Lattice gas on the breathing kagome lattice, with V₁, V₂ and W

The infinite breathing kagome lattice has sites (0,0), (2,0), (0,2), repeated with periods (5,0) and (0,5), with metric R² = x² + xy + y². Each site has an occupation n = 0 or 1, and H = Σ V nᵢnⱼ + Σ W nᵢnⱼnₖ, counting each pair once, with couplings labelled by symmetry class. W acts on every image of the equilateral triangle (0,−3), (−3,0), (0,0) (1/3 per site).

class | R² | example | pairs per site
1 | 4 | (0,0) to (2,0) | 1
2 | 9 | (−3,0) to (0,0) | 1

Bound the least energy per site E₀ at each density θ from 0 to 1, for (V₁, V₂, W) = (2, 1, −1), (4, −2, 1) and (−5, 3, −1).

With spatial averages θ = ⟨n⟩, P = ⟨nᵢnⱼ⟩ and T = ⟨nᵢnⱼnₖ⟩, the energy per site is E = V₁P₁ + V₂P₂ + (1/3)WT. An inequality that holds in every state of a small cluster can be averaged over all the cluster's symmetry images. That makes it a linear constraint on these moments in any configuration, periodic or not. Below, a, b, c, … are the values on a cluster's sites, in order, and brackets give the classes of their pairs. Coexisting domains of two structures attain the chord between their points (θ, E). Kanamori's method proves a chord to be E₀ by writing E minus the chord as a sum of nonnegative terms.

For (2, 1, −1), E = 2P₁ + P₂ − (1/3)T. A search of periodic cells suggests these structures, with moments (θ, P₁, P₂, T):
I: the empty lattice; (0, 0, 0, 0); E = 0
II: particles only where x ≡ 2 mod 5 (3-site cell); (1/3, 0, 0, 0); E = 0
III: vacancies only where y ≡ 2 mod 5 (3-site cell); (2/3, 1/3, 1/3, 0); E = 1
IV: the full lattice; (1, 1, 1, 1); E = 8/3

On the equilateral triangle a (0,−3), b (−3,0), c (0,0) [all pairs in class 2; abc in T], ⟨ab(1−c) + ac(1−b) + bc(1−a)⟩ = 3P₂ − 3T, so L₁ = P₂ − T ≥ 0.
Chord I–II is exact, as E = (1/3)L₁ + 2P₁ + (2/3)P₂ ≥ 0.
On the equilateral triangle a (0,0), b (2,0), c (0,2) [all pairs in class 1], the integer N = a+b+c has ⟨N⟩ = 3θ and ⟨N²⟩ = 3θ + 6P₁, so (N−1)(N−2) ≥ 0 gives L₂ = 1 − 3θ + 3P₁ ≥ 0.
On the sites of L₁, L₃ = ⟨(1−a)(1−b)(1−c)⟩ = 1 − 3θ + 3P₂ − T ≥ 0.
Chord II–III is exact, as E − (3θ − 1) = (2/3)L₂ + (1/3)L₃ ≥ 0.
On (0,0), (2,0) [in class 1], L₄ = ⟨(1−a)(1−b)⟩ = 1 − 2θ + P₁ ≥ 0.
Chord III–IV is exact, as E − (5θ − 7/3) = (1/3)L₃ + 2L₄ ≥ 0.

So at chemical potential μ the ground state has θ = 1/3 for 0 < μ < 3 and θ = 2/3 for 3 < μ < 5. A linear program at fixed θ also bounds E₀, starting from the range that the one-site moment leaves each term alone (Fréchet's inequalities). The table gives its bound at the θ of II and III as larger clusters are admitted, and the worst gap there, relative to the 26/81 by which II beats a random arrangement with the same θ, which has E = 26/81.

θ | 1/3 | 2/3 | gap
each term alone (Fréchet) | −1/9 | 7/9 | 69%
plus L on ≤ 3 sites | 0 | 1 | 0

For (4, −2, 1), E = 4P₁ − 2P₂ + (1/3)T. The candidates are:
I: θ = 0, E = 0
V: particles only where x − y ≡ 0 mod 3 (9-site cell); (1/3, 0, 1/3, 1/3); E = −5/9
VI: vacancies only where x − y ≡ 0 mod 3 (9-site cell); (2/3, 1/3, 2/3, 2/3); E = 2/9
IV: θ = 1, E = 7/3

On the sites of L₁, ⟨a(1−b)(1−c) + b(1−a)(1−c) + c(1−a)(1−b)⟩ = 3θ − 6P₂ + 3T, so L₅ = θ − 2P₂ + T ≥ 0.
Chord I–V is exact, as E + (5/3)θ = (4/3)L₁ + (5/3)L₅ + 4P₁ ≥ 0.
Chord V–VI is exact, as E − ((7/3)θ − 4/3) = (4/3)L₁ + (4/3)L₂ + (5/3)L₅ ≥ 0.
Chord VI–IV is exact, as E − ((19/3)θ − 4) = (4/3)L₁ + 4L₄ + (5/3)L₅ ≥ 0.
So θ = 1/3 for −5/3 < μ < 7/3 and θ = 2/3 for 7/3 < μ < 19/3. At θ = 1/3 the linear program's bound, with Fréchet's inequalities always kept, drops from −5/9 to −2/3 without L₅. No other single L matters there.

For (−5, 3, −1), E = −5P₁ + 3P₂ − (1/3)T. The candidates are:
I: θ = 0, E = 0
VII: particles only where x − y ≡ 0, 2, 13 mod 15 (9-site cell); (1/3, 1/3, 0, 0); E = −5/3
VIII: vacancies only where x − y ≡ 0, 2, 13 mod 15 (9-site cell); (2/3, 2/3, 1/3, 0); E = −7/3
IV: θ = 1, E = −7/3

On the sites of L₄, L₆ = ⟨b(1−a)⟩ = θ − P₁ ≥ 0.
Chord I–VII is exact, as E + 5θ = (1/3)L₁ + 5L₆ + (8/3)P₂ ≥ 0.
Chord VII–VIII is exact, as E − (−2θ − 1) = L₃ + 5L₆ + (2/3)T ≥ 0.
Chord VIII–IV is exact, as E + 7/3 = (7/3)L₃ + 2L₅ + 5L₆ ≥ 0.
So θ = 1/3 for −5 < μ < −2 and θ = 2/3 for −2 < μ < 0.

The searches whose results were kept took 0.4 s.